9 particles with the inverse-cube repulsion 1/r³ in a periodic 2D cell

9 identical classical particles lie in a periodic cell of area 9, which is a 1 : 2 rectangle. They and their images interact by v(r) = 1/r³. Enclose e₀, the least value of the energy per particle e.

Bounds, including those on the frustration, are rounded outwards (lower ones down, upper ones up). Gaps come from the printed bounds.

The edges are 2.121, 4.243, and the wave exp(2πik·x) with indices (n₁ n₂) has k² = q/18, where q = 4n₁² + n₂². Take Ewald's split v = s + w with s = ∫ exp(−τr²) τ^(1/2) dτ/Γ(3/2) over τ > π, and let a hat denote the Fourier transform. Then e = b + ½ Σ s(r) + ½ Σ m ŵ(k). The first sum is over a particle's partners and images, averaged over particles, and the second over k ≠ 0, with m = |Σ exp(2πik·x)|²/81. The constant is b = [ŵ(0) − w(0)]/2 = 4.1888. Both sums are nonnegative, so e₀ ≥ 4.188.

A Bravais lattice fits if its reciprocal basis has integer indices with determinant ±9. The best found are:
basis | q | first three r (partners) | ½ Σ s | ½ Σ m ŵ | e, at most
(2 −1) (1 4) | 17, 20 | 0.972 (2), 1.054 (2), 1.269 (2) | 0.196 | 0.124 | 4.509
(1 3) (2 −3) | 13, 25 | 0.85 (2), 1.179 (2), 1.414 (2) | 0.364 | 0.204 | 4.757
(0 3) (3 1) | 9, 37 | 0.707 (2), 1.414 (2), 1.434 (2) | 1.05 | 0.49 | 5.73
(0 3) (3 0) | 9, 36 | 0.707 (2), 1.414 (4), 1.581 (4) | 1.05 | 0.49 | 5.73
None of 304 numerical descents beats the first.

Following Delsarte and Yudin, move a function g(x) = Σ g_k cos(2πk·x)/9 from the first sum to the second. Both stay nonnegative if g lies below s summed over images and g_k ≥ −ŵ(k), and the bound rises by [g₀ − g(0)]/2. Linear programs find g, and Taylor bounds on boxes prove the inequality. Gaps are relative to the 0.320 between b and the upper bound. Unused waves have g_k = 0, so their ½ Σ m ŵ is dropped, which is listed for the best trial on the same scale. The relaxed (dual) optimum can give an unused wave an impossible m ≤ −0.002, and the first with k² < 5.5 is named.
q up to | waves | lower bound | gap | dropped | violated | seconds
5 | 10 | 4.256 | 79% | 39% | m(1 2) = −0.41 | 0.2
9 | 16 | 4.331 | 56% | 39% | m(1 3) = −0.20 | 0.2
20 | 36 | 4.432 | 24% | 2.0% | m(2 4) = −0.31 | 0.2
40 | 66 | 4.462 | 15% | under 0.1% | m(2 5) = −0.22 | 0.2
53 | 88 | 4.466 | 13% | under 0.1% | m(0 8) = −0.059 | 0.2
89 | 142 | 4.466 | 13% | under 0.1% | m(2 9) = −0.088 | 0.3
So 4.466 ≤ e₀ ≤ 4.509.

Some waves of the best certificate, with m averaged over those related by symmetry (uncertified; 0 means zero within the solvers' tolerance):
indices | number | q | k | ŵ | ŵ + g_k | m, relaxed | m, trial
(0 1) | 2 | 1 | 0.236 | 5.39 | 5.97 | 0 | 0
(0 2) | 2 | 4 | 0.471 | 1.83 | 2.04 | 0 | 0
(1 0) | 2 | 4 | 0.471 | 1.83 | 2.07 | 0 | 0
(1 1) | 4 | 5 | 0.527 | 1.37 | 1.50 | 0 | 0
(1 2) | 4 | 8 | 0.667 | 0.618 | 0.575 | 0 | 0
(0 3) | 2 | 9 | 0.707 | 0.482 | 0.423 | 0 | 0
(1 3) | 4 | 13 | 0.850 | 0.187 | 0.0901 | 0 | 0
(0 4) | 2 | 16 | 0.943 | 0.0957 | 0 | 0.33 | 0
(2 0) | 2 | 16 | 0.943 | 0.0957 | 0.0067 | 0 | 0
(2 1) | 4 | 17 | 0.972 | 0.0768 | 0.0035 | 0 | 0.50
(1 4) | 4 | 20 | 1.054 | 0.0403 | 0 | 0.078 | 0.50
(2 2) | 4 | 20 | 1.054 | 0.0403 | 0 | 0.69 | 0
(0 5) | 2 | 25 | 1.179 | 0.0141 | 0 | 0.64 | 0
(2 3) | 4 | 25 | 1.179 | 0.0141 | 0 | 0.30 | 0
(1 5) | 4 | 29 | 1.269 | 0.00625 | 0.015 | 0 | 0.50
Over all waves, and from unrounded values, the trial's ½ Σ (ŵ + g_k) m is 45% of the gap, with 37% from (1 5), and its pairs' s − g is the rest.

The infinite triangular crystal has e = 4.4464. This cell provably frustrates it, by between 0.019 and 0.063 per particle.